Freezing one spin at a time: a lower bound for a 12-site piece of the triangular lattice in the Hubbard model

The sites, with one orbital each, lie on a triangular grid:

 1   2
   3   4   5   6
         7   8   9  10
          11      12

The 19 nearest-neighbour bonds are 1–2–3–4–5–6, 7–8–9–10, 1–3, 2–4, 4–7, 5–7, 5–8, 6–8, 6–9, 7–11, 8–11, 9–12 and 10–12. The Hamiltonian is H = −t Σ hᵢⱼ + U Σ nᵢ↑nᵢ↓, where hᵢⱼ = Σσ (c†ᵢσ cⱼσ + h.c.) hops along a bond. Here t = −1 and U = 4, so energies are in units of |t|.

We bound E₀, the lowest energy of this finite lattice model with 10 electrons, from below using only 12×12 matrices.

Bounds are rounded outwards (lower ones down, upper ones up), unless marked “about”. Gaps and percentages come from the printed numbers.

The one-electron levels are −2.1585, −1.7981, −1.4811, −1.2101, −1 (twice), −0.6502, 0.5020, 0.6865, 1.9389, 2.5819 and 3.5886, so 10 free electrons leave an open shell, with two in the two orbitals at −1. Minimizing the one-body part and the interaction separately gives about −15.30. From above, the best determinant found, which breaks spin symmetry with |n↑ − n↓| up to 0.80, gives −8.929 and a Lanczos vector of spin 0 over 627,264 determinants gives E₀ ≤ −9.936, a correlation energy of 1.007.

Every multiplet has a state with five electrons of each spin. Write H = H↑ + H↓, where H↑ has the up spins' one-body terms and half of the interaction. The down electrons don't move in H↑ (a Falicov–Kimball model), so its minimum is found by freezing them on five sites, raising those by 2, and filling the lowest five levels. H↓ has the same minimum. There are 792 patterns, in 428 symmetry classes, and all were bounded in interval arithmetic in 0.02 s. These are the lowest eight and the highest two. A bond is cut if just one of its ends holds a frozen electron.

frozen on | equivalent patterns | bonds cut | moving electrons there | energy ≥
{1, 2, 10, 11, 12} | 2 | 7 | 0.40 | −6.0871
{1, 7, 10, 11, 12} | 1 | 8 | 0.41 | −6.0843
{1, 5, 10, 11, 12} | 1 | 10 | 0.51 | −6.0734
{1, 2, 3, 6, 11} | 1 | 7 | 0.43 | −6.0723
{1, 6, 10, 11, 12} | 1 | 9 | 0.47 | −6.0555
{1, 9, 10, 11, 12} | 1 | 6 | 0.42 | −6.0379
{1, 4, 10, 11, 12} | 1 | 10 | 0.55 | −6.0191
{1, 5, 6, 10, 12} | 1 | 9 | 0.50 | −6.0061
{2, 6, 7, 8, 9} | 2 | 11 | 0.77 | −4.6254
{2, 4, 7, 8, 9} | 2 | 12 | 0.84 | −4.5874

With {1, 2, 10, 11, 12} frozen, the filled levels are −2.033, −1.640, −1.268, −0.794 and −0.353, and the next is 0.674. Before rounding, the filled levels add up to the table's first energy, so E₀ ≥ 2×(−6.0871) = −12.1742. That closes 58% of the distance from −15.30 to the upper bound and leaves 222% of the correlation energy.

Nothing yet makes the frozen and the moving electrons share one density, as the two spins do at Sᶻ = 0 in any multiplet. Adding Σ wᵢ(nᵢ↑ − nᵢ↓) to H↑ and subtracting it from H↓ leaves H unchanged, and keeps the halves mirror images. A moving electron now pays wᵢ and a frozen one −wᵢ. The table gives mean densities per spin and site for the pattern above, each rounded on its own, and tuned values of w, with w₁ = 0.

equivalent sites | frozen | moving | trial state | w
1 | 1 | 0.06 | 0.40 | 0
2, 3 | 1/2 | 0.49 | 0.41 | 0.1
4 | 0 | 0.58 | 0.40 | 0.12
5 | 0 | 0.62 | 0.41 | 0.1
6 | 0 | 0.58 | 0.42 | 0.08
7 | 0 | 0.64 | 0.45 | 0.2
8 | 0 | 0.67 | 0.46 | 0.25
9 | 0 | 0.66 | 0.45 | 0.29
10, 12 | 1 | 0.04 | 0.39 | −0.01
11 | 1 | 0.13 | 0.41 | 0

lowest patterns now | bonds cut | filled levels' sum ≥ | Σw over the pattern | energy ≥
{1, 2, 3, 7, 8} | 9 | −5.1148 | 0.65 | −5.7648
{1, 2, 3, 7, 11} | 6 | −5.3635 | 0.4 | −5.7635
{2, 3, 6, 8, 11} | 10 | −5.2299 | 0.53 | −5.7599
{4, 6, 7, 8, 11} | 8 | −5.1063 | 0.65 | −5.7563
{1, 5, 6, 7, 8} | 8 | −5.1246 | 0.63 | −5.7546
{4, 5, 9, 10, 12} | 8 | −5.2630 | 0.49 | −5.7530

So E₀ ≥ 2×(−5.7648) = −11.5296, and the gap shrinks by 29%, to 158% of the correlation energy. For other U and electron numbers N the same steps give:

U | N | a lowest pattern at w = 0 | bonds cut | E₀ ≥ | with tuned w | E₀ ≤ (determinant)
−4 | 10 | {2, 3, 6, 7, 8} | 12 | −29.023 | −28.484 | −26.603
0.5 | 10 | {1, 5, 10, 11, 12} | 10 | −14.750 | −14.461 | −14.321
2 | 10 | {1, 5, 10, 11, 12} | 10 | −13.406 | −12.765 | −11.565
8 | 10 | {1, 7, 10, 11, 12} | 8 | −11.132 | −10.328 | −6.907
16 | 10 | {6, 9, 10, 11, 12} | 5 | −10.605 | −9.763 | −6.313
4 | 4 | {10, 12} | 2 | −7.779 | −7.298 | −6.647
4 | 6 | {2, 10, 12} | 5 | −10.533 | −9.502 | −8.674
4 | 8 | {1, 2, 10, 12} | 5 | −12.394 | −11.304 | −9.649
4 | 12 | {1, 4, 5, 9, 10, 11} | 14 | −10.028 | −9.345 | −6.620
4 | 14 | {1, 4, 6, 7, 9, 10, 11} | 13 | −5.331 | −4.871 | −2.542
4 | 16 | {2, 3, 6, 7, 8, 9, 10, 12} | 10 | 1.249 | 1.552 | 3.221